Enclosing the natural occupation numbers of juglone

Juglone, C₁₀H₆O₃, has the SMILES O=C1C=CC(=O)c2c(O)cccc12, whose order numbers its heavy atoms. It is held planar, with these (y, z) in Å: O1 (−1.76, 2.61), C2 (−0.74, 1.93), C3 (0.59, 2.59), C4 (1.74, 1.88), C5 (1.74, 0.41), O6 (2.82, −0.20), C7 (0.45, −0.29), C8 (0.41, −1.71), O9 (1.51, −2.46), C10 (−0.84, −2.36), C11 (−2.02, −1.62), C12 (−1.99, −0.22), C13 (−0.77, 0.44), H on O9 (2.29, −1.83). The other hydrogens lie on the outer bisectors, with C–H = 1.09 Å. Ĥ is the Coulomb Hamiltonian of 8 of its 14 valence π electrons (82 electrons in all are frozen) in 8 orbitals: π₄² π₅² π₆² π₇² of Hartree–Fock (RHF) in 6-31G, and the lowest 4 of the 6 virtual π combinations closest to the STO-3G space. Its rounded integrals define a finite-basis problem, not the continuum one. Energies are in mEh, with totals counted from E(RHF) = −606.511 Eh. The Fock levels are π₄ −496 (18% each on C12 and O9), π₅ −415 (37% on C4), π₆ −377 (26% each on C11 and C7), π₇ −337 (27% on C12), π₈ 48, π₉ 171 (25% on C8), π₁₀ 192 (19% on C3) and π₁₁ 270 (21% on C5). Percentages are uncertified weights of orbitals on atoms and, below, of vectors in excitations i → a of the RHF determinant (only the largest are listed).

ψ is the lowest of 1764 ¹A′ states (in Cs), and n₁ ≥ … ≥ n₈ are the eigenvalues of its spin-summed one-electron density matrix. Given sharp floors L under its energy and β under the next level, bound them from the energies E and occupations of trial states φ: configuration interaction truncated by excitation rank. Bounds are rounded outwards. Widths are taken from the printed bounds; other table entries, intermediate steps and diagnostics use unrounded values.

As an exception, sums of occupations come from their rounded bounds. The margin (±) from Weyl's inequality is rounded up.

The second ¹A′ level (80% π₇ → π₈), rounded down, is β = 160. A verified Cholesky factorization of Ĥ − β plus a rank-one term proves that only ψ lies below it (this step needs the whole matrix, and is not timed below). A converged Temple bound gives L ≈ −48.044. By Eckart, the angle between φ and ψ has sin²θ ≤ (E − L)/(β − L). Half of any orbital's occupation is a probability, sin²α, and no measurement separates two states by more than their angle, so α moves by at most θ. By min–max this holds for each n_k.

CISD lies 2.4545 above L, so θ ≤ arcsin √(2.4545/208.044) ≈ 0.1089. Its n₅ = 0.0466 has α = 0.1532, so ψ's lies between 2 sin²(0.1532 − θ) and 2 sin²(0.1532 + θ), in [0.003, 0.135]. Its n₄ = 1.9560 has α = 1.4220, so ψ's lies between 2 sin²(1.4220 − θ) and 2 sin²(1.4220 + θ), in [1.870, 1.997]. Weyl's inequality with the trace distance gives only n₅ = 0.0466 ± 0.218, which does not even prove it positive. The last column divides by the uncertified true n₅ = 0.0546.
φ | dimension | ms to find φ | E − L | θ ≤ | true θ (uncertified) | n₄ of φ | of ψ | n₅ of φ | of ψ | width/n₅
RHF | 1 | <0.1 | 48.0 | 0.502 | 0.27 | 2 | [1.538, 2] | 0 | [0, 0.462] | 8.5
CISD | 153 | 2 | 2.45 | 0.109 | 0.047 | 1.9560 | [1.870, 1.997] | 0.0466 | [0.003, 0.135] | 2.4
CISDT | 569 | 21 | 1.81 | 0.0935 | 0.039 | 1.9544 | [1.882, 1.994] | 0.0486 | [0.007, 0.123] | 2.1
CISDTQ | 1195 | 160 | 0.0376 | 0.0135 | 0.0044 | 1.9490 | [1.940, 1.958] | 0.0544 | [0.045, 0.064] | 0.35
CISDTQ5 | 1611 | 390 | 0.0181 | 0.00934 | 0.0030 | 1.9489 | [1.942, 1.955] | 0.0545 | [0.048, 0.061] | 0.24
CISDTQ56 | 1747 | 490 | 3.01×10⁻⁵ | 0.000381 | 0.00010 | 1.9488 | [1.94859, 1.94908] | 0.0546 | [0.05430, 0.05481] | 0.0093

With CISDTQ56's θ ≤ 0.000381:
occupation | φ's natural orbital | in φ | α | in ψ
n₁ | 95% π₄ | 1.99293 | 1.51130 | [1.99283, 1.99302]
n₂ | 82% π₆ | 1.96293 | 1.43422 | [1.96272, 1.96314]
n₃ | 49% π₇ | 1.95566 | 1.42135 | [1.95543, 1.95589]
n₄ | 45% π₇ | 1.94883 | 1.41016 | [1.94859, 1.94908]
n₅ | 89% π₈ | 0.05456 | 0.16592 | [0.05430, 0.05481]
n₆ | 36% π₁₀ | 0.04017 | 0.14220 | [0.03995, 0.04039]
n₇ | 58% π₁₀ | 0.03973 | 0.14141 | [0.03951, 0.03995]
n₈ | 75% π₁₁ | 0.00519 | 0.05097 | [0.00511, 0.00527]

The weak occupations, from n₅ on, add up to [0.1388, 0.1405], while 8 less the others gives [0.1388, 0.1405]. Between 0.02 and 1.98, a common rule for choosing active orbitals, lie n₂ to n₇, and provably no others. Lowering L by 0.1 would widen n₅ to [0.041, 0.070], by 1 to [0.018, 0.109] and by 10 to [0, 0.278].